The hyperfine ground state of a quantum dot with 137 nuclei

A spin 1/2, S₁, has H = Σ A S₁·I (model values, MHz) with 1 × ²⁷Al (I = 5/2, A = 30), 12 × ¹¹⁵In (I = 9/2, A = 20), 12 × ⁷⁵As (I = 3/2, A = 12), 12 × ²⁷Al (I = 5/2, A = 10) and 100 × ¹¹⁵In (I = 9/2, A = 2). Bound the lowest energy E₀.

Bounds are rounded outwards (lower ones down, upper ones up), term by term in the sums for δ and for the coupled state. Errors come from the printed bounds.

E₀ is at least the sum of the minima of H's parts, and for spins a ≤ b a dot product lies between −a(b+1) and ab. Nucleus by nucleus, E₀ ≥ −30×(1/2)×(5/2 + 1) − 12×20×(1/2)×(9/2 + 1) − 12×12×(1/2)×(3/2 + 1) − 12×10×(1/2)×(5/2 + 1) − 100×2×(1/2)×(9/2 + 1) = −1652.5.

Call the groups' total spins S₂ to S₆. A star of bonds has no sign problem, so by Perron–Frobenius the ground state has each at its largest size, K = 5/2 for S₂, 12×9/2 = 54 for S₃, 12×3/2 = 18 for S₄, 12×5/2 = 30 for S₅ and 100×9/2 = 450 for S₆. Lieb–Mattis gives its total spin, S = |5/2 + 54 + 18 + 30 + 450 − 1/2| = 554. The collinear state gives E₀ ≤ −(1/2)×(30×5/2 + 20×54 + 12×18 + 10×30 + 2×450) = −1285.5, and group by group E₀ ≥ −30×(1/2)×(5/2 + 1) − 20×(1/2)×(54 + 1) − 12×(1/2)×(18 + 1) − 10×(1/2)×(30 + 1) − 2×(1/2)×(450 + 1) = −1322.5.

Slice the couplings into nested layers, each with one coupling to a sum of spins S(…):
  10 S₁·S₂ ≥ −10×(1/2)×(5/2 + 1) = −17.5
  8 S₁·S(2,3) ≥ −8×(1/2)×(113/2 + 1) = −230
  2 S₁·S(2,3,4) ≥ −2×(1/2)×(149/2 + 1) = −75.5
  8 S₁·S(2,3,4,5) ≥ −8×(1/2)×(209/2 + 1) = −422
  2 S₁·S(2…6) ≥ −2×(1/2)×(1109/2 + 1) = −555.5
So E₀ ≥ −1300.5.

For spin 1/2 and A > 0 the ground state has every group up and the central spin down, mixed with single flip-flops. Its energy is −ΣAK/2 − δ, where the secular equation reads δ = Σ A²K/(2ΣAK + 2δ − A). Here 2ΣAK = 5142 and A²K = 30²×5/2 = 2250, 20²×54 = 21600, 12²×18 = 2592, 10²×30 = 3000, 2²×450 = 1800. The right side falls with δ, so upper and lower bounds alternate, starting from half the largest A:
  δ ≤ 15 gives δ ≥ 2250/5142 + 21600/5152 + 2592/5160 + 3000/5162 + 1800/5170 ≥ 0.437 + 4.192 + 0.502 + 0.581 + 0.348 = 6.06
  δ ≥ 6.06 gives δ ≤ 2250/5124.12 + 21600/5134.12 + 2592/5142.12 + 3000/5144.12 + 1800/5152.12 ≤ 0.44 + 4.208 + 0.505 + 0.584 + 0.35 = 6.087
So E₀ ≥ −(5142/4 + 6.087) = −1291.587, and E₀ ≤ −1291.56.

From above, couple spins of sizes a and b to c (a ⊗ b → c), step by step. In a coupled state Sᵢ acts as gᵢS(X) (projection theorem), with g = 1 at first. Joining X to Y adds the energy G times the product S(X)·S(Y), where G = Σ A gᵢgⱼ over the bonds between them:
  Align S(2,3,4,5) to 209/2: g = 5/209 for spin 5/2, 36/209 for spin 18, 60/209 for spin 30 and 108/209 for spin 54.
  S₁ with S(2,3,4,5), 1/2 ⊗ 209/2 → 104: product (10920 − 0.75 − 11024.75)/2 = −52.75, G = 30×(5/209) + 20×(108/209) + 12×(36/209) + 10×(60/209) = 3342/209, energy < −843.49; g scales by (0.75 − 52.75)/10920 = −1/210 and 211/210.
  S(1…5) with S₆, 104 ⊗ 450 → 554: product (307470 − 10920 − 202950)/2 = 46800, G = 2×(−1/210) = −1/105, energy −3120/7.
So E₀ ≤ −843.49 − 3120/7 < −1289.2, with S = 554.

Diagonalizing 6 states certifies −1291.5829 ≤ E₀ ≤ −1291.5828 MHz. Measured from the upper end, and relative to the 6.0828 that it gains below the collinear state, the errors are 5933% for nuclei, 508% for groups, 147% for layers, 0.069% for δ's lower bound on E₀ and 39% for the coupled state. At total Sᶻ = 554, ⟨Sᶻ⟩ ≈ −0.498 for S₁, 2.500 for S₂, 53.998 for S₃, 18.000 for S₄, 30.000 for S₅ and 450.000 for S₆.